How strongly can an electron–hole liquid bind?

Electrons of charge −1 and principal masses 1, 1 and 5 neutralize holes of charge 1 and mass 50, in three dimensions, with Coulomb forces, in Hartree units. Both are fermions, whose numbers of flavours (spins and valleys, electrons first) are (1, 8), (6, 2), (6, 4), (8, 1) or (12, 2). We bound e, the least energy per hole over all numbers of particles.

The ratios of lower to upper bounds come from the printed numbers, and are rounded up.

Freeze one species, and let the other, with ν flavours and density ρ, move among them. By the Lieb–Thirring inequality its kinetic energy is at least K∫ρ^(5/3), with K = 0.3(6π²/(1.456ν))^(2/3)/m, where the geometric mean mass m is 1.71 for electrons and 50 for holes. Each step is rounded to the safe side.

Baxter's inequality bounds the whole Coulomb energy by −pΣ1/Dᵢ, Dᵢ being a moving particle's distance to the nearest frozen one, and p = 3. Add and subtract μ for each moving particle. Minimizing over ρ, the well (p/r − μ)₊ around each frozen particle costs at most w/√μ, with w = (π²/2)(0.6/K)^(3/2)p³. So e ≥ −μ − w/√μ.

Flavours | (1, 8) | (6, 2) | (6, 4) | (8, 1) | (12, 2)
electrons move: K | 2.074 | 0.6283 | 0.6283 | 0.5187 | 0.3958
w | 20.74 | 124.4 | 124.4 | 165.8 | 248.7
best μ | 4.76 | 15.7 | 15.7 | 19.0 | 24.9
e ≥ | −14.3 | −47.1 | −47.1 | −57.1 | −74.8
holes move: K | 0.01773 | 0.04470 | 0.02816 | 0.07095 | 0.04470
w | 26230 | 6553 | 13105 | 3277 | 6553
best μ | 556 | 221 | 350 | 139 | 221
e ≥ | −1669 | −662 | −1051 | −417 | −662

Thomas–Fermi theory keeps the screening. By Teller's theorem its molecules lie above their separate atoms. For an atom of charge z, any screened potential zχ(br)/r with χ(0) = 1 gives E ≥ −1.6π(0.6/K)^(3/2)z^(5/2)I/√b − z²bJ/2, with I = ∫χ^(5/2)dy/√y and J = ∫χ′²dy. The best b turns that into −cz^(7/3)/K.

χ(y) | I, a Beta function | J | c ≤
(1 − y), cut at 1 | B(1/2, 7/2) = 0.9817 | 1 | 2.609
(1 − y)⁵, cut at 1 | B(1/2, 27/2) = 0.4869 | 25/9 | 2.298
(1 + y)^(−3) | B(1/2, 7) = 0.6820 | 9/7 | 2.225
(1 + y)^(−9/2) | B(1/2, 43/4) = 0.5469 | 81/40 | 2.235

By the Lieb–Oxford inequality, exchange and correlation gain at most 1.64∫ρ^(4/3). A share x of the kinetic energy caps that at 1.64²/(4xK) for each moving particle. So e ≥ −a/(1 − x) − s/x, which at best is −(√a + √s)², with the atoms' a = 2.225/K and s = 0.6724/K. Finally, split H = (T₁ + θV) + (T₂ + (1 − θ)V) to use both kinetic energies. Bounds −A and −B go with the coupling's square, so e ≥ −θ²A − (1 − θ)²B, or −AB/(A + B) at best.

Flavours | (1, 8) | (6, 2) | (6, 4) | (8, 1) | (12, 2)
electrons move: a | 1.073 | 3.542 | 3.542 | 4.290 | 5.622
s | 0.3243 | 1.071 | 1.071 | 1.297 | 1.699
e ≥ | −2.58 | −8.51 | −8.51 | −10.4 | −13.6
holes move: a | 125.5 | 49.78 | 79.02 | 31.37 | 49.78
s | 37.93 | 15.05 | 23.88 | 9.478 | 15.05
e ≥ | −302 | −120 | −190 | −75.4 | −120
electrons' θ, by Teller | 0.992 | 0.93 | 0.96 | 0.88 | 0.90
e ≥, both, by Baxter | −14.2 | −44.0 | −45.1 | −50.3 | −67.3
e ≥, both, by Teller | −2.56 | −7.95 | −8.15 | −9.14 | −12.3

From above, distant excitons with a spherical 1s orbital and the direction-averaged reduced mass 150/113 give e ≤ −0.6637. Fermi seas at hole density n give tn^(2/3) − un^(1/3), or −u²/(4t) at best.

Flavours | (1, 8) | (6, 2) | (6, 4) | (8, 1) | (12, 2)
t, kinetic | 2.689 | 0.8647 | 0.8435 | 0.7576 | 0.5660
u, exchange | 1.346 | 1.223 | 1.070 | 1.370 | 1.123
e ≤, seas | −0.168 | −0.432 | −0.339 | −0.619 | −0.557
best lower/best upper | 3.86 | 12.0 | 12.3 | 13.8 | 18.6

So the matter is stable, and its binding is known to within a factor that runs from 3.86 to 18.6.